A particle in a convex quadrilateral

The vertices are A(0, 0), B(4, 0), C(1, 4) and D(0, 1). Bound the lowest eigenvalue λ of the continuum −∇² with hard walls.

Bounds are rounded outwards (lower ones down, upper ones up), and mean energies are rounded up. Gaps and errors come from the printed bounds.

Each side has a linear function d that vanishes on it, and a point's distance from it is d/|∇d|.

side | function | length | value at (3/2, 3/2) | length/distance
AB | d₁ = y | 4 | 3/2 | 8/3
BC | d₂ = 16 − 4x − 3y | 5 | 11/2 | 50/11
CD | d₃ = 3x + 1 − y | √10 | 4 | 5/2
DA | d₄ = x | 1 | 3/2 | 2/3

The area is S = 8.5, the perimeter P = 13.162, and the last column adds up to Q = 10.379. As 13d₁ + 3d₂ + 4d₃ = 52, the inradius is R ≤ 52/(13 + 15 + 4√10) ≤ 1.280. With j = 2.4048255… the first zero of J₀, the classical inequalities for convex regions give:

name | inequality | bound
Hersch | λ ≥ (π/2R)² | 1.505
Makai | λ ≥ (πP/4S)² | 1.479
Faber–Krahn | λ ≥ πj²/S | 2.137
Pólya–Szegő | λ ≤ j²Q/2S | 3.531
Pólya | λ ≤ (πP/2S)² | 5.917

Next, |∇ψ|² = (5/77)(∂xψ − 3∂yψ)² + (1/28)(3∂xψ − 2∂yψ)² + (3/44)(3∂xψ + 2∂yψ)². The longest chords in these directions are (4/3)×(1, −3) (between C and (7/3, 0)), (13/11)×(3, −2) (between B and (5/11, 26/11)) and (8/9)×(3, 2) (between A and (8/3, 16/9)). On a chord t×v, the squared derivative along v costs at least π²/t², so λ ≥ π²(45/1232 + 121/4732 + 243/2816) ≥ 1.464.

Barta's bound is the infimum of −∇²φ/φ for a positive φ. With φ = d₁ d₂ d₃ that ratio is

6/(d₁d₂) + 2/(d₁d₃) + 18/(d₂d₃).

Exact Bernstein coefficients on 11 triangles show it to be at least 1.8. At (1.4, 1.2), where d = (1.2, 6.8, 4, 1.4), it is 1.814. This bound is below Faber–Krahn's.

Crouzeix–Raviart elements prove λ₂ ≥ 5.78, so Temple's bound is mean − variance/(5.78 − mean). The trial states are d₁d₂d₃d₄ times a polynomial. The mean energy and variance below belong to the polynomial that is best for Temple, and Rayleigh's upper bound has its own.

degree | terms | mean | variance | Temple | Rayleigh | gap/Rayleigh | time
0 | 1 | 3.595 | 11.7 | no bound | 3.595 | – | 6 ms
1 | 3 | 2.901 | 3.11 | 1.820 | 2.868 | 37% | 9 ms
2 | 6 | 2.986 | 1.632 | 2.401 | 2.738 | 12% | 10 ms
4 | 15 | 3.4942 | 2.143 | 2.556 | 2.696 | 5.2% | 20 ms
6 | 28 | 3.677 | 2.29 | 2.588 | 2.684 | 3.6% | 30 ms
8 | 45 | 3.627 | 2.23 | 2.591 | 2.6799 | 3.3% | 50 ms

Lehmann–Goerisch with 416 quintic finite-element functions gives 2.676276 ≤ λ ≤ 2.676277. Measured from the latter, Temple's error at degree 8 is about 24 times Rayleigh's. At D, with 161.6°, ψ grows as r^1.11, but these polynomials as r².